One electron in He₂H⁴⁺, with neighbouring nuclei 0.5 bohr apart

Nuclei of charges 1, 2 and 2 are fixed at the corners of an equilateral triangle of side 0.5 bohr. In atomic units and in the continuum, an electron has h = −∇²/2 − Σ Zₖ/rₖ. Bound its lowest level E.

Final and intermediate bounds are rounded outwards (lower ones down, upper ones up), with their coefficients and those of P rounded in the safe direction. Gaps come from the printed bounds.

1. The united atom. With kinetic shares 1/5, 2/5, 2/5, h is an average of atoms of charge 5, so E ≥ −5²/2 = −12.5.

2. One function on each nucleus. With K = (κ² − ∇²)/2, each 1/rₖ is K/κ on e^(−κrₖ) and at most K/(2κ) on its K-orthogonal complement (Coulomb Sturmians). In K's inner product their normalized overlap is S = (1 + κd)e^(−κd) at distance d. So h's nth level is at least −κ²/2 if Σ Zₖ + λₙ ≤ 2κ, where λₙ is the nth largest eigenvalue of SₖₗZₗ.
At κ = 4.06, S is at most 0.3980 (d = 0.5), and λ₁ is at most the largest row sum with the weights 0.76, 1, 1:
nucleus 1: 1 + (4·0.3980)/0.76 ≤ 3.095
nuclei 2 and 3: 2 + 2.76·0.3980 ≤ 3.099
As 5 + 3.099 ≤ 2·4.06, E ≥ −4.06²/2 ≥ −8.242.

3. Sharing between pairs of nuclei. Take a charge 1/2 from each end of 1–2, 1–3 and a charge 3/2 from each end of 2–3, and share the kinetic energy in proportion to charge. That makes h an average of diatomics h′ with charges 5/2 and 5/2. Let R be a diatomic's length, and r₁ and r₂ the distances to its ends. Put ξ = (r₁ + r₂)/R, η = (r₂ − r₁)/R, x = η² and ψ = (ξ + c)^σ·e^(−pξ)P(x), with σ = 5R/(2p) − 1. Then h′ψ/ψ + 2p²/R² = (GP/P − f)/(2r₁r₂), where y = 1/(ξ + c),
f = σ[2pc + σ + 1 − 2(p(c² − 1) + cσ)y + (σ − 1)(c² − 1)y²] and GP = (1 − x)(p²P − 2P′ − 4xP″) + 4xP′.
By Barta's inequality, P > 0 and GP ≥ P·max f prove that h′ is at least −2p²/R². P comes from the power series, and a polynomial is nonnegative on [0, 1] if its coefficients' running sums are.
R = 0.5, p = 1.03: σ = 2.5/2.06 − 1 ≈ 0.21359, and c = 0.9 gives f ≤ 0.656 + 0.002y + 0.032y² ≤ 0.666 for 0 < y ≤ 1/1.9. P = 1 + 0.19x + 0.01x² has GP − 0.666P = 0.0149 + 0.034131x + 0.002378x² − 0.010609x³, with running sums 0.0149, 0.049031, 0.051409, 0.0408. So h′ ≥ −2·1.03²/0.5² ≥ −8.488.
R = 0.5, p = 1.03: σ = 2.5/2.06 − 1 ≈ 0.21359, and c = 0.9 gives f ≤ 0.656 + 0.002y + 0.032y² ≤ 0.666 for 0 < y ≤ 1/1.9. P = 1 + 0.19x + 0.01x² has GP − 0.666P = 0.0149 + 0.034131x + 0.002378x² − 0.010609x³, with running sums 0.0149, 0.049031, 0.051409, 0.0408. So h′ ≥ −2·1.03²/0.5² ≥ −8.488.
Hence E ≥ −0.4·8.488 − 0.6·8.488 = −8.488.

4. A trial state. Put (3 + 3s + s²)e^(−s) at the centre of charge, with s = 5.5r. Its kinetic energy is (3/22)·5.5², and its potential is 5.5·v(s), with v = 1/s − (1/s + 148/99 + 98s/99 + 4s²/11 + 2s³/27 + 2s⁴/297)e^(−2s).
Charge 4 at distance 0.5√0.28: s ≤ 1.4552 and v ≥ 0.43391.
Charge 1 at distance 0.5√0.48: s ≤ 1.9053 and v ≥ 0.39587.
So E ≤ (3/22)·5.5² − 5.5·(4·0.43391 + 0.39587) ≤ −7.598.

Result: −8.242 ≤ E ≤ −7.598. Relative to the trial state's total binding, 7.598, the gaps are 64.5% (united atom), 8.5% (Sturmians) and 11.7% (pairs of nuclei). A Gaussian basis gives −7.797 (uncertified), 0.445 above the lower bound and 0.199 below the upper. The nuclei repel by 8/0.5 = 16, so the total is at least 7.758, above the −2 of separated nuclei.

Second case. Nuclei of charges 1, 2 and 2 are fixed at the corners of an equilateral triangle of side 1.65 bohr.

1. The united atom. As in the last case.

2. One function on each nucleus.
At κ = 3.53, S is at most 0.0202 (d = 1.65), and λ₁ is at most the largest row sum with the weights 0.077, 1, 1:
nucleus 1: 1 + (4·0.0202)/0.077 ≤ 2.050
nuclei 2 and 3: 2 + 2.077·0.0202 ≤ 2.042
As 5 + 2.050 ≤ 2·3.53, E ≥ −3.53²/2 ≥ −6.231.

3. A ball around each nucleus. For any vector field F, −∇² ≥ div F − F². Take F outward, of size Z(1 − x²) with x = r/a, in disjoint balls of radius a, and zero outside. In a ball that leaves the potential −W, with W ≤ Z²(1 − x²)²/2 + 2Zx/a + Σ Zₖ/(dₖ − ax), summed over the other nuclei at distances dₖ. That sum is convex, so it lies below its chord. The resulting quartic is convex for x ≥ 0.6, and below that x² − x⁴/2 ≥ 0.82x². Outside the balls the attraction is harmonic, so it peaks on a surface, where it's below W. Hence E ≥ −max W.
Nucleus 1, a = 0.825: the chord runs from 4/1.65 ≤ 2.425 to 4/0.825 ≤ 4.849, so
W ≤ 2.925 + 4.849x − x² + x⁴/2 ≤ max(2.925 + 0.6·4.849 − 0.36·0.82, 7.274) = 7.274.
Nuclei 2 and 3, a = 0.825: the chord runs from 3/1.65 ≤ 1.819 to 3/0.825 ≤ 3.637, so
W ≤ 3.819 + 6.667x − 4x² + 2x⁴ ≤ max(3.819 + 0.6·6.667 − 0.36·3.28, 8.486) = 8.486.
So E ≥ −8.486.

4. A trial state. Put e^(−s) at nucleus 2, with s = 2r. Its kinetic energy is (1/2)·2², and its potential is 2·v(s), with v = 1/s − (1/s + 1)e^(−2s).
Charge 2 at the centre: v = 1.
Charge 3 at distance 1.65: s = 3.3 and v ≥ 0.30125.
So E ≤ (1/2)·2² − 2·(2 + 3·0.30125) ≤ −3.807.

Result: −6.231 ≤ E ≤ −3.807. Relative to the trial state's total binding, 3.807, the gaps are 228% (united atom), 63.7% (Sturmians) and 123% (balls). A Gaussian basis gives −4.146 (uncertified). The nuclei repel by 8/1.65 ≥ 4.848, so the total is at least −1.383, above the −2 of separated nuclei.

Third case. Nuclei of charges 1, 2 and 2 are fixed at the corners of an equilateral triangle of side 2 bohr.

1. The united atom. As in the last case.

2. One function on each nucleus.
At κ = 3.52, S is at most 0.0071 (d = 2), and λ₁ is at most the largest row sum with the weights 0.028, 1, 1:
nucleus 1: 1 + (4·0.0071)/0.028 ≤ 2.015
nuclei 2 and 3: 2 + 2.028·0.0071 ≤ 2.015
As 5 + 2.015 ≤ 2·3.52, E ≥ −3.52²/2 ≥ −6.196.

3. A ball around each nucleus.
Nucleus 1, a = 1: the chord runs from 4/2 = 2 to 4 = 4, so
W ≤ 2.5 + 4x − x² + x⁴/2 ≤ max(2.5 + 0.6·4 − 0.36·0.82, 6) = 6.
Nuclei 2 and 3, a = 1: the chord runs from 3/2 = 1.5 to 3 = 3, so
W ≤ 3.5 + 5.5x − 4x² + 2x⁴ ≤ max(3.5 + 0.6·5.5 − 0.36·3.28, 7) = 7.
So E ≥ −7.

4. A trial state. Put e^(−s) at nucleus 2, with s = 2r. Its kinetic energy is (1/2)·2², and its potential is 2·v(s), with v = 1/s − (1/s + 1)e^(−2s).
Charge 2 at the centre: v = 1.
Charge 3 at distance 2: s = 4 and v ≥ 0.24958.
So E ≤ (1/2)·2² − 2·(2 + 3·0.24958) ≤ −3.497.

Result: −6.196 ≤ E ≤ −3.497. Relative to the trial state's total binding, 3.497, the gaps are 257% (united atom), 77.2% (Sturmians) and 100% (balls). A Gaussian basis gives −3.722 (uncertified). The nuclei repel by 8/2 = 4, so the total is at least −2.196, which doesn't exclude binding below −2.